How strongly is ⁷⁹Br⁻–⁴⁰Ar bound?

Let ρ = r/(4 Å) > 0 be the scaled separation in ⁷⁹Br⁻–⁴⁰Ar, and u = 1/ρ. At rotational quantum number J, in cm⁻¹,

H = −B d²/dρ² + BJ(J + 1)u² + V, B = 0.03971, V = −400u⁴ + 258u⁶ − 2188u⁸ + 3209u¹⁰ − 1547u¹² + 275u¹⁴.

B belongs to the reduced mass 26.53 daltons. V was fitted to counterpoise-corrected CCSD(T) energies in a diffuse triple-zeta basis from 3.4 to 8.6 Å (rms error 0.04% of the depth), so its coefficients are not the true long-range constants. The rounded numbers define H, whose continuum starts at 0.

Bound the lowest energy E at J = 0, and find the highest J at which H has a negative eigenvalue. All claims are about this model, not about experiment.

Bounds, including the tabulated min U and any figure marked "at least" or "at most", are rounded outwards (lower ones down, upper ones up). The percentages below come from the printed numbers.

V is lowest at u = 1.0113 (r = 3.955 Å), so E ≥ −394.04. The harmonic quantum there is 37.43. For any W(u), H = B(−d/dρ + W)(d/dρ + W) + U at J = 0, with U = V − 0.03971(W² + u² dW/du), so E ≥ min U. The wall 275u¹⁴ keeps U bounded below only if W has degree at most 7, with a top coefficient of at most 83.3 in size. With a constant and one power, the bounds and their slack (the distance to the best upper bound below, −375.57738) are:

W | min U | slack/zero-point energy (18.5)
99 − 100u | −391 | 83%
98 − 97u² | −387 | 62%
98 − 96u³ | −382.2 | 36%
97.5 − 96u⁴ | −378.3 | 15%
78 − 75.4u⁵ | −378.4 | 15%
51 − 48.5u⁶ | −381.8 | 34%
32 − 30u⁷ | −385.1 | 51%

The best of these has U ≈ −377.493 + 343.371u⁴ + 15.249u⁵ + 258.000u⁶ − 2553.967u⁸ + 3209.000u¹⁰ − 1547.000u¹² + 275.000u¹⁴, with minima −377.49 at u = 0 and −378.26 at u = 1.01. Each row below adds the power for which the search found the highest bound (the time is for its last solution alone):

added | W | min U | slack | time
u | 76.806 + 46.726u − 121.095u⁴ | −375.87 | 1.6% | 300 ms
u⁷ | 46.076595 + 97.20305u − 148.00251u⁴ + 7.160604u⁷ | −375.57772 | 0.0018% | 600 ms

From above, ρ^458 exp(−459.7ρ) has ⟨uⁿ⟩ = 919.4ⁿ(916 − n)!/916!. Its kinetic energy is 9.1712 and ⟨V⟩ = −408.6434 + 268.1637 − 2323.9741 + 3498.4006 − 1738.6908 + 320.0498, so E ≤ −375.522. With the same exponential, Ritz's method gives −375.57706 with ρ^457 to ρ^460 and −375.57738 with ρ^455 to ρ^464. The dissociation energy of ⁷⁹Br⁻–⁴⁰Ar thus lies in [375.57738, 375.57772] cm⁻¹, at least 95.3% of the well's depth. The harmonic level, min V plus half the quantum or −375.325, is too high by at least 0.25.

Rotation unbinds the pair once 0.03971J(J + 1) + U/u² ≥ 0 everywhere. With W = 0, V/u² ≥ −407.993, which rules out J ≥ 101. With W = 98u − 117.4u⁴,

U/u² ≈ −385.2664 − 400.0000u² + 932.3908u³ + 258.0000u⁴ − 2735.3134u⁶ + 3209.0000u⁸ − 1547.0000u¹⁰ + 275.0000u¹² ≥ −396.1590,

and 0.03971·100·101 = 401.071 rules out J ≥ 100. At J = 99, 60 powers of ρ give an energy of at most −1.51. So the last bound rotational level of ⁷⁹Br⁻–⁴⁰Ar has J = 99.

Gaps and ratios use the printed bounds unless stated. Intermediate decimals and uncertified values are each rounded from full precision, but the harmonic level uses the printed min V and quantum. The final lower bound is that of the W with 4 adjustable terms.